Free energy of a mixed-spin Heisenberg cluster of seven sites

Quantum spins a, c, d, e, f, g of size 1/2 and b of size 2 have H = ΣJ S·S′ = a·b + b·d + b·e + b·g + 2 (a·d + a·e + c·e + c·f). With ħ and Boltzmann's constant 1, bound F = −T ln Z at T = 1.

Bounds are rounded outwards (lower ones down, upper ones up), and the gaps between them come from the printed numbers.

There are 2⁶ × 5 = 320 states. With X = S(S + 1) = 3/4 and 6, the means mₙ of Hⁿ over them are m₁ = 0, m₂ = ΣJ²XX′/3 = (4×(3/4)×6 + 4×4×(3/4)²)/3 = 9 and, with two triangles, abd and abe, m₃ = (2/3)ΣΠ(JX) − ΣJ³XX′/6 = (2/3)(2×27/4) − 36/6 = 3. Exact integer traces give the next ones as 198, 411/4, 46167/8, 18249/8.

Adding angular momenta, b·(a + d + e + g) ≥ −6, 2 a·(d + e) ≥ −2 and 2 c·(e + f) ≥ −2, so H ≥ −10. Parallel spins give the ceiling 6.

Z/320 is the mean over the spectrum of φ(x) = exp(−x), whose derivatives alternate in sign. A Gauss, Radau or Lobatto rule replaces the spectrum by a few weighted nodes with the same first K moments. It fixes none, one or both of those two ends as nodes, and the others are the roots of an orthogonal polynomial. By Hermite's remainder it overestimates Z if it has a node at −10, and otherwise underestimates it.
K = 2: Radau gives (9/109) φ(−10) + (100/109) φ(9/10) ≈ 1819 + 0.4, so F ≥ −13.275.
   Radau gives (4/5) φ(−3/2) + (1/5) φ(6) ≈ 3.585 + 0.0005, so F ≤ −7.045.
K = 3: Lobatto gives (75/2512) φ(−10) + 0.8163 φ(−13/17) + (283/1840) φ(6) ≈ 657.6 + 1.8 + 0.0004, so F ≥ −12.260.
   Gauss, from the roots of 3x² − x − 27, gives 0.5277 φ((1 − 5√13)/6) + 0.4723 φ((1 + 5√13)/6) ≈ 9.014 + 0.020, so F ≤ −7.969.
K = 4: Radau, from the roots of 283x² − 481x − 2199, gives 0.01126 φ(−10) + 0.6192 φ(−2.064) + 0.3695 φ(3.764) ≈ 248.0 + 4.9 + 0.009, so F ≥ −11.302.
   Radau, from the roots of 25x² + 69x − 109, gives 0.3181 φ(−3.883) + 0.5856 φ(1.123) + (116/1205) φ(6) ≈ 15.45 + 0.19 + 0.0002, so F ≤ −8.518.
K = 5: Lobatto, from the roots of 6804x² + 10481x − 36011, gives 0.0042405 φ(−10) + 0.4066 φ(−3.196) + 0.5048 φ(1.656) + 0.08438 φ(6) ≈ 93.40 + 9.94 + 0.10 + 0.0002, so F ≥ −10.408.
   Gauss, from the roots of 464x³ − 39x² − 10195x − 1041, gives 0.2022 φ(−4.593) + 0.5908 φ(−0.1022) + 0.2070 φ(4.779) ≈ 19.98 + 0.65 + 0.002, so F ≤ −8.795.
K = 6: Radau, from the roots of x³ − 1.5287x² − 19.517x + 8.9819, gives 0.0018725 φ(−10) + 0.27587 φ(−3.965) + 0.5507 φ(0.4491) + 0.17152 φ(5.045) ≈ 41.24 + 14.54 + 0.35 + 0.001, so F ≥ −9.797.
   Radau, from the roots of x³ + 3.75395x² − 11.3791x − 18.9772, gives 0.12018 φ(−5.2351) + 0.4985 φ(−1.302) + 0.3138 φ(2.783) + 0.06748 φ(6) ≈ 22.56 + 1.83 + 0.02 + 0.0002, so F ≤ −8.963.

Twenty traces took 0.04 s. Gaps are relative to −T ln 320 − F, which is 3.31 at the last row's midpoint, and some odd K are skipped.
K | F ≥ | F ≤ | gap
6 | −9.797 | −8.963 | 25%
7 | −9.361 | −9.031 | 10%
8 | −9.181 | −9.062 | 3.6%
9 | −9.107 | −9.073 | 1.0%
10 | −9.0856 | −9.0765 | 0.27%
12 | −9.07823 | −9.07774 | 0.015%
14 | −9.077837 | −9.077816 | 0.00063%
15 | −9.0778218 | −9.0778186 | 9.7×10⁻⁵%
For the lower bound at K = 6, the bond-by-bond floor −12 gives −10.469, and the floor −6.81 from a certified diagonalization gives −9.188.

The susceptibility has χT = tr M²e^(−H/T)/Z, with M = ΣSᶻ. The same rules bound that trace, on the spectrum weighted by M², and it is divided by the opposite bound on Z. The mean of M² over all states is ΣX/3 = 7/2, that of M²H is (2/9)ΣJXX′ = 5, and higher powers of H give 149/4, 128, 3633/4, 31645/8. With K = 12:
T | F ≥ | F ≤ | χT ≥ | χT ≤
4 | −24.144 | −24.143 | 2.452 | 2.453
2 | −13.519 | −13.518 | 1.777 | 1.778
1 | −9.079 | −9.077 | 1.074 | 1.076
1/2 | −7.68 | −7.56 | 0.48 | 1.01
1/4 | −8.51 | −7.05 | 0.001 | no useful bound